Glauber dynamics of a lattice gas on the honeycomb bilayer

Every site of the honeycomb bilayer (each site has 3 in-plane bonds and 1 interlayer bond) has a particle (●) or none (○). A configuration's weight has a factor 1/3 per in-plane bond with both ends occupied, 3 per interlayer bond with both ends occupied and 1/3 per particle. At rate 1 each site is redrawn given the rest. Bound the generator's least nonzero decay rate Δ, for all large periodic systems whose sides are multiples of 6 cells.

All bounds and ranges are rounded outwards (lower limits down, upper ones up). The percentage width comes from the printed bounds.

Dobrushin's bound. A one-site difference between two coupled copies heals at rate 1. It spreads to a neighbour no faster than its influence, the total variation by which it changes that neighbour's law. So Δ ≥ 1 − Σ influence. Throughout, outside neighbours are treated as independent, even if shared or adjacent, which only adds cases. A site's law, as one neighbour (the partner) changes, with one row for each value of its odds:
other neighbours | odds ●:○ without the partner | P(●) if the partner is ●, ○ | influence
in-plane bond:
in-plane ●●, interlayer ● | 1:9 | 1/28, 1/10 | 9/140
in-plane ●●, interlayer ○ | 1:27 | 1/82, 1/28 | 27/1148
in-plane ●○, interlayer ● | 1:3 | 1/10, 1/4 | 3/20
in-plane ○○, interlayer ● | 1:1 | 1/4, 1/2 | 1/4
interlayer bond:
in-plane ●●● | 1:81 | 1/28, 1/82 | 27/1148
in-plane ●●○ | 1:27 | 1/10, 1/28 | 9/140
in-plane ●○○ | 1:9 | 1/4, 1/10 | 3/20
in-plane ○○○ | 1:3 | 1/2, 1/4 | 1/4
Here 1 − (3·1/4 + 1·1/4) is 0, so it fails.

Pairs. Minus the generator is a sum H of projectors hₓ = 1 − (conditional average over site x), which commute unless adjacent, so H² ≥ H + Σ{h,h′} over bonds. Also {h,h′} ≥ −c(h + h′), with c the two sites' maximal correlation given the rest. The largest distinct values:
bond | their odds without each other | joint weights | c²
in-plane | 1:1, 1:1 | [[1,3], [3,3]] | 6²/(4·6·4·6) = 1/16
interlayer | 1:3, 1:3 | [[1,1], [1,3]] | 2²/(2·4·2·4) = 1/16
So the largest c on each bond equals the largest influence, and this gains nothing on Dobrushin.

The coefficient of h may depend on the other sites, which h leaves alone. An exact check shows {h,h′} + ah + a′h′ ≥ 0 with these a, listed by the site's odds without its partner, for partner ●, ○:
in-plane bond: 1:9 → 0.27, 0.06; 1:27 → 0.18, 0.03; 1:3 → 0.33, 0.13; 1:1 → 0.42, 0.17
interlayer bond: 1:81 → −0.1, 0.16; 1:27 → −0.02, 0.14; 1:9 → 0.03, 0.25; 1:3 → 0.18, 0.31
Over its bonds, a site's a add up, for example, to 3·0.27 − 0.1 = 0.71 amid in-plane ●●●, interlayer ●; 0.06 + 2·0.33 − 0.02 = 0.7 amid in-plane ●●○, interlayer ●; 2·0.27 + 0.03 + 0.14 = 0.71 amid in-plane ●●○, interlayer ○; 2·0.13 + 0.42 + 0.03 = 0.71 amid in-plane ●○○, interlayer ●; 2·0.06 + 0.33 + 0.25 = 0.7 amid in-plane ●○○, interlayer ○; 3·0.17 + 0.18 = 0.69 amid in-plane ○○○, interlayer ●; 3·0.13 + 0.31 = 0.7 amid in-plane ○○○, interlayer ○. The largest possible sum is 0.71, so Δ ≥ 0.29.

Clusters. A semidefinite program shares the products in H² among the bonds and the connected sets of k sites, so that each set's Σb{h,h′} + Σah is ≥ 0 for every boundary. Then Δ ≥ 1 − Σa, summed over the sets that contain a site.
k | shapes | boundary cases | Δ ≥ (each a constant) | Δ ≥ (each a depends on the neighbours) | unknowns in the latter | seconds
2 | 2 | 20 | none | 0.315 | 16 | 0.05
3 | 2 | 98 | 0.131 | 0.340 | 66 | 0.3
4 | 6 | 467 | 0.261 | 0.363 | 175 | 5
Without the positive products of non-neighbours, k = 4 gives 0.355.

Upper bound. Δ ≤ ⟨H²⟩/⟨H⟩ for any test function. Take Σεₓuₓ, with u = 1, 0 on ●, ○ and ε changing sign across in-plane bonds only. With dₓ = hₓuₓ, the ratio is 1 + 2Σ_bonds Re(ε*ε′)⟨dd′⟩/Σ_sites |ε|²⟨d²⟩. Each average lies between its extremes over all boundary conditions of a surrounding patch:
patch | ⟨d²⟩ | ⟨dd′⟩ in-plane | ⟨dd′⟩ interlayer | Δ ≤
8 sites (0.02 s) | 0.125 to 0.2 | 0.0081 to 0.0295 | −0.0482 to −0.0226 | 0.766
10 sites (0.02 s) | 0.126 to 0.192 | 0.0113 to 0.0293 | −0.0464 to −0.0227 | 0.706
14 sites (0.04 s) | 0.128 to 0.178 | 0.0157 to 0.028 | −0.0407 to −0.0231 | 0.606
20 sites (0.6 s) | 0.129 to 0.155 | 0.0163 to 0.0241 | −0.0318 to −0.0236 | 0.533
Per cell, the last is 1 + (−12·0.0163 − 4·0.0236)/(4·0.155). So 0.363 ≤ Δ ≤ 0.533, a width of 32% of the upper bound.